Three different atoms in a one-dimensional trap

Atoms A, B and C of masses 6, 1 and 2 move on a continuous line, each in a harmonic trap with ħ = ω = 1. Pairs repel by gδ(x − x′), with g(AB) = 1, g(AC) = 1 and g(BC) = 0.5. E is the lowest level of odd parity of the internal motion, without the centre of mass's ½.

Bounds are rounded outwards (lower ones down, upper ones up). Gaps come from the printed numbers.

In mass-scaled coordinates this is a plane oscillator, where a pair of reduced mass μ makes a δ line of strength γ = g√μ: 1√(6/7) = 0.92582 for AB, 1√(3/2) = 1.2247 for AC and 0.5√(2/3) = 0.40825 for BC. Each ordering fills a wedge of angle φ, with cos²φ = (6/7) × (3/2)/6² = 1/28 (79.11°) for BAC, cos²φ = (6/7) × (2/3)/1² = 4/7 (40.89°) for ABC and cos²φ = (3/2) × (2/3)/2² = 1/4 (60.00°) for ACB. Free levels are 2, 2, 4, 4, 4, 4, 6, 6, …, and hard cores on all three pairs give 1 + 180°/79.11° in BAC, so 2 ≤ E ≤ 3.276.

In the free states with (1, 0) and (0, 1) quanta along and across AB, √π V = 0.92582 × [[1, 0], [0, 0]] + 1.2247 × [[1/28, 0.1856], [0.1856, 27/28]] + 0.40825 × [[4/7, −0.4949], [−0.4949, 3/7]] ≈ [[1.203, 0.025], [0.025, 1.356]], with eigenvalues 1.199 and 1.360, so first order estimates 2 + 1.199/√π = 2.676.

Weinstein weakens each line by letting it act on only n Hermite modes. With G their free resolvent, each negative eigenvalue of 1/γ + G(ε) is a level lifted above ε. Take ε = 2.5 and the mode x exp(−x²/2), which leaves 1 for the motion across. On one line G = Γ(−0.25)/2Γ(0.25) = −0.6760. Between lines whose directions differ by θ, √π G = Σⱼ C(2j, j) 4⁻ʲ cos²ʲ⁻¹θ (cos²θ − 2j sin²θ)/(2j + 2 − ε):
AB and AC, θ = 79.11°: √(1/28) × [−1/0.5 − (53/56)/1.5 − (321/6272)/3.5 − 0.00229/5.5 − 9.56×10⁻⁵/7.5 + …], so the whole series gives G = −0.2821
AB and BC, θ = 40.89°: √(4/7) × [−1/0.5 − (1/7)/1.5 − (12/49)/3.5 − (10/49)/5.5 − (50/343)/7.5 + …], so G = −0.9570
AC and BC, θ = 180° − 60.00°: −√(1/4) × [−1/0.5 − (5/8)/1.5 − (33/128)/3.5 − (85/1024)/5.5 − 0.0246/7.5 + …], so G = 0.7080.
On AB, AC and BC, 1/γ + G = [[1.0801 − 0.6760, −0.2821, −0.9570], [−0.2821, 0.8165 − 0.6760, 0.7080], [−0.9570, 0.7080, 2.4495 − 0.6760]], with eigenvalues −0.165, −0.026 and 2.51. Of two free levels under 2.5, none can stay, so E ≥ 2.5. At 2.55, [[0.5148, −0.2651, −0.8815], [−0.2651, 0.2512, 0.6611], [−0.8815, 0.6611, 1.8842]] lifts zero of two, too few.

Rayleigh–Ritz with polynomials in each wedge's polar coordinates gives upper bounds. Gaps are relative to the shift from 2, about 0.510.
n | trial functions | lower | upper | gap | time
1 | 6 | 2.508 | 2.570 | 12% | 0.13 s
2 | 18 | 2.5095 | 2.5108 | 0.25% | 0.13 s
4 | 60 | 2.509671 | 2.509689 | 0.0035% | 0.15 s
8 | 126 | 2.5096848 | 2.5096875 | 0.00053% | 0.23 s
16 | 270 | 2.50968701 | 2.50968746 | 8.8×10⁻⁵% | 0.50 s
So 2.50968701 ≤ E ≤ 2.50968746. Eight modes give 2.123 without AB (whose trial ⟨V⟩ is 0.220), 2.060 without AC (whose trial ⟨V⟩ is 0.112) and 2.314 without BC (whose trial ⟨V⟩ is 0.021).

The same methods enclose the other low levels of this symmetry.
level | free | bounds (lower at n = 8) | all cores hard
second | 2 | [2.553493, 2.553503] | 1 + 180°/60.00° ≈ 4.000 in ACB
third | 4 | [4.159954, 4.159956] | 3 + 180°/79.11° ≈ 5.275 in BAC
fourth | 4 | [4.457899, 4.457908] | 1 + 180°/40.89° ≈ 5.402 in ABC
fifth | 4 | [4.478050, 4.478072] | 1 + 360°/79.11° ≈ 5.551 in BAC
sixth | 4 | [4.590657, 4.590661] | 3 + 180°/60.00° ≈ 6.000 in ACB

Scaling all couplings:
g(AB), g(AC), g(BC) | lower at n = 16 | upper
0.1, 0.1, 0.05 | 2.0658636 | 2.0658637
0.5, 0.5, 0.25 | 2.2955363 | 2.2955365
2, 2, 1 | 2.7624367 | 2.7624382
10, 10, 5 | 3.1505265 | 3.1505319